Temple's bound for HeH₅⁶⁺ as a piece of the square lattice

Nuclei 1–6, of charges 1, 1, 1, 2, 1, 1, are fixed in the xy plane at (0,0), (0,1), (0,2), (1,0), (1,1) and (2,1), in units of 1.5. An electron in ℝ³, at distances r₁, …, r₆ from them, has H = −½Δ − 1/r₁ − 1/r₂ − 1/r₃ − 2/r₄ − 1/r₅ − 1/r₆ in atomic units. We enclose its ground energy E from a trial function's mean ⟨H⟩ and variance σ².

Bounds are rounded outwards (lower ones down, upper ones up), and gaps come from the printed numbers. Each basis's ⟨H⟩ and Eckart's numerator are rounded up, and ρ and Eckart's denominator down.

The point group is Cs, and no two sites are equivalent. The distances, which the sums use unrounded, are
site | to 1 | to 2 | to 3 | to 4 | to 5 | to 6 | others' charge/distance, summed | ⟨H⟩ in its 1s orbital
1 | 0 | 1.5 | 3 | 1.5 | 2.12 | 3.35 | 3.10 | −3.33
2 | 1.5 | 0 | 1.5 | 2.12 | 1.5 | 3 | 3.28 | −3.48
3 | 3 | 1.5 | 0 | 3.35 | 2.12 | 3.35 | 2.37 | −2.75
4 | 1.5 | 2.12 | 3.35 | 0 | 1.5 | 2.12 | 2.57 | −4.56
5 | 2.12 | 1.5 | 2.12 | 1.5 | 0 | 1.5 | 3.61 | −3.74
6 | 3.35 | 3 | 3.35 | 2.12 | 1.5 | 0 | 2.54 | −2.91

The ground state has no node, so the group leaves it unchanged, and all trial functions below are invariant too. If ρ is at most the next level of that symmetry, then ⟨(H−E)(H−ρ)⟩ ≥ 0, so E ≥ ⟨H⟩ − σ²/(ρ − ⟨H⟩) once ⟨H⟩ < ρ. Birman–Schwinger with N Sturmian shells on each of the 6 sites and a bounded tail certifies these floors under the first three such levels:
N | lowest | second | third | time
2 | −6.76 | −4.89 | −4.66 | 30 ms
4 | −5.06 | −3.91 | −3.49 | 50 ms
6 | −4.82 | −3.77 | −3.39 | 0.1 s
8 | −4.76 | −3.73 | −3.38 | 0.7 s
10 | −4.740 | −3.717 | −3.372 | 3.6 s
So take ρ = −3.72.

As a first trial function u, add up
e^(−3r₁²);
e^(−3r₂²);
2e^(−0.4r₄²) + 10e^(−3r₄²);
e^(−0.4r₅²) + 2e^(−3r₅²).
With T = −½Δ and V = T − H, normalized u has ⟨T⟩ = 1.664, ⟨V⟩ = 6.161, ‖Tu‖² = 9.42, 2⟨Tu,Vu⟩ = 32.49 and ⟨V²⟩ = 48.36. So ⟨H⟩ is in [−4.498, −4.497] and σ² = ‖Hu‖² − ⟨H⟩² ≈ 9.42 − 32.49 + 48.36 − 20.22, from unrounded integrals, is at most 5.07, which gives E ≥ −4.498 − 5.07/0.777 ≥ −11.1.

Now give each site Gaussians with exponents 0.08×2.5ʲ, j = 0–31 for s, 1–10 for p, 1–6 for d and 2–4 for f, and keep their combinations of that symmetry; the interval integrals take 18 s. Temple uses the Ritz vector, and Lehmann's bound is Temple's maximized over the basis, which grows in j or in angular momentum, whichever gives the smaller σ². The split is the percentage of σ² within 0.06 of a site, from 0.06 to 0.6, and beyond 0.6 (uncertified).
basis | size | ⟨H⟩ | σ² ≤ | split | Temple | Lehmann | its gap/(−E)
s, j≤3 | 24 | −4.497 | 3.33 | 35/53/12 | −8.79 | −6.88 | 51%
s, j≤6 | 42 | −4.663 | 2.82 | 81/15/4 | −7.66 | −5.90 | 26%
s, j≤10 | 66 | −4.669 | 0.717 | 75/8/17 | −5.43 | −5.20 | 11%
s, j≤15 | 96 | −4.669 | 0.232 | 25/23/52 | −4.92 | −4.90 | 4.9%
sp, j≤15 | 216 | −4.7153 | 0.0667 | 81/4/15 | −4.783 | −4.768 | 1.1%
sp, j≤20 | 246 | −4.7153 | 0.0193 | 33/16/51 | −4.735 | −4.732 | 0.35%
spd, j≤20 | 354 | −4.71680 | 0.00627 | 87/3/10 | −4.7231 | −4.7225 | 0.12%
spd, j≤25 | 384 | −4.71680 | 0.00136 | 42/12/46 | −4.7182 | −4.7181 | 0.028%
spdf, j≤25 | 456 | −4.716847 | 0.000651 | 85/4/11 | −4.71751 | −4.71748 | 0.013%
spdf, j≤31 | 492 | −4.716847 | 0.000134 | 29/18/53 | −4.71699 | −4.71697 | 0.0026%
In the last row Temple's bound is 0.000134/0.997 ≈ 0.00013 under ⟨H⟩, and beats the Sturmian floor −4.740.

Raising the top exponent from 7.1×10⁸ to 1.7×10¹¹ divides σ² by 4.9 and lifts Temple's bound by 0.00052, while the unrounded ⟨H⟩ moves by less than 10⁻⁹. A missing cusp costs variance in proportion to (charge × ψ)² at the site. The best ψ has |ψ| = 0.21 at {1}, |ψ| = 0.15 at {2}, |ψ| = 0.020 at {3}, |ψ| = 1.4 at {4}, |ψ| = 0.32 at {5} and |ψ| = 0.064 at {6}, which, counting every site, predicts shares of 1%, <1%, <1%, 98%, 1% and <1%; within 0.06 of the sites, the row spd, j≤20 has 1%, <1%, <1%, 97%, 1% and <1%. In the row s, j≤6, Lehmann's vector cuts Temple's error, measured from −4.716847, 2.5-fold although only 55% of it is the wanted state; 42% is the last row's second Ritz state, at −3.70.

Leaving out some of the 492 functions moves the two unrounded bounds as follows:
left out | ⟨H⟩ rises by | Lehmann falls by
j>10 | 2.5×10⁻⁵ | 0.16
exponents up to 0.2 | 1.2×10⁻⁵ | 5.1×10⁻⁵
p | 0.0021 | 0.021
d | 0.00072 | 0.0056
f | 4.7×10⁻⁵ | 0.00056
those on {1} | 0.0024 | 0.018
those on {2} | 0.0011 | 0.0015
those on {3} | 2.1×10⁻⁵ | 0.00013
those on {4} | 0.22 | 0.11
those on {5} | 0.0058 | 0.010
those on {6} | 0.00022 | 0.0022

The second level's floor from N = 2, −4.89, is under E itself and can't serve as ρ. With ρ = −3.91 from N = 4, Temple's last gap would be 0.00017 in place of 0.00013. Lehmann's method with two levels under ρ = −3.38 gives E ≥ −4.71694. Its floor for the second level of this symmetry, with the second Ritz value, puts that level in [−3.70177, −3.70155], which is [1.01507, 1.01539] above E. By Eckart's inequality, at most (⟨H⟩ − E)/(ρ − E) ≤ 9.3×10⁻⁵/0.996 ≤ 9.4×10⁻⁵ of the last Ritz vector's squared norm lies outside the true state. Altogether −4.71694 ≤ E ≤ −4.716847.